Stark shift of quinoxaline at 50 kV/cm

Treat quinoxaline (SMILES c1ccc2nccnc2c1) as a rigid rotor with principal axes a, b and c, ignoring nuclear spin. Its calculated dipole (B3LYP/def2-SVPD) is 0.57 D along the a axis. With no angular momentum about the field, a state is a function of the field's direction n = (x, y, z) in the frame (a, b, c). In GHz, with its rounded rotational constants, a coupling of 0.5034 per D·kV/cm and L = −i n×∇ on the unit sphere,

H = 3.17 L_x² + 1.3 L_y² + 0.923 L_z² − 14.3x.

Bound its lowest eigenvalue E, and how well 50 kV/cm orients the dipole. All claims are about this model, not about experiment.

Bounds, including derived ones and any figure marked "at least", are rounded outwards (lower ones down, upper ones up). Gaps and percentages come from the printed bounds.

The field term alone gives E ≥ −14.3. To use the kinetic energy, take Barta's bound E ≥ min Hψ/ψ with ψ = exp(k·n). The linear part of this local energy is (2.223k_x − 14.3)x, when k_y = k_z = 0, and the rest is −3.17(n×k)_x² − 1.3(n×k)_y² − 0.923(n×k)_z². Cancelling the linear part, with k ≈ (6.43, 0, 0), proves E ≥ −53.8, worse than before. The better choice k = (2.1, 0, 0) has

Hψ/ψ ≈ −9.6317x − 4.0704y² − 5.733z².

Add 5.734(x² + y² + z² − 1), which is zero, and complete the squares:

5.734(x − 0.8399)² + 1.664y² + 0.001z² − 9.7787.

Done in exact fractions, this gives E ≥ −9.779.

From above, k = (2.5, 0, 0) has |⟨n⟩| = coth 2|k| − 1/(2|k|) = 0.800091, with |k| = 2.50000, and energy (0.800091/2.50000)(1.1115·2.5² − 14.3·2.5). Hence E ≤ −9.218.

For a convergent ladder, keep the spherical harmonics up to J, and within the rest replace the field term by its minimum, −14.3. That lowers H and leaves only shell J + 1 coupled; higher shells lie above 0.923(J + 2)(J + 3) − 14.3. At J = 0 the coupled levels solve E = −14.3²/[3(−12.08 − E)], the rest of shell 1 lies at −10.21 and −9.83, and the bound is the least of all these.

J | lower | Ritz (upper) | gap/|E| | time
0 | −17 | 0 | 184% | 5 ms
1 | −13.1 | −7.2 | 64% | 4 ms
2 | −9.88 | −8.92 | 10% | 4 ms
3 | −9.265 | −9.211 | 0.58% | 5 ms
4 | −9.2397 | −9.2377 | 0.022% | 7 ms
5 | −9.239022 | −9.238980 | 0.00045% | 7 ms
6 | −9.2390108 | −9.2390101 | 7.6×10⁻⁶% | 10 ms

So the exponentials miss E by 5.8% from below and 0.23% from above, and the ladder passes them at J = 3 and J = 4. Second-order perturbation theory, −(14.3²/2.223)/3 = −30.7, is too low by at least 21. Harmonic libration about the field, with quanta 5.138 and 6.098, gives half their sum less 14.3, or −8.682, too high by at least 0.55.

E is concave in the field, and its slope against the relative field is −14.3⟨cos⟩, for the angle between dipole and field. At 49.5 and 50.5 kV/cm it is at least −9.12432 and −9.35386, against at most −9.23901 midway. So (−9.12432 + 9.23901)/0.01 ≤ 14.3⟨cos⟩ ≤ (−9.23901 + 9.35386)/0.01, and for quinoxaline ⟨cos⟩ lies in [0.8020, 0.8032]. The next eigenvalue of this H, 2.223 above E without a field, lies in [−1.941454, −1.941442] by the last row's matrices, which is 7.29755 to 7.29757 above it.

Gaps and ratios use the printed bounds unless stated. Intermediate decimals and uncertified values are each rounded from full precision. The comparisons with E use the table's best bounds, which are tighter than the worked exponentials'.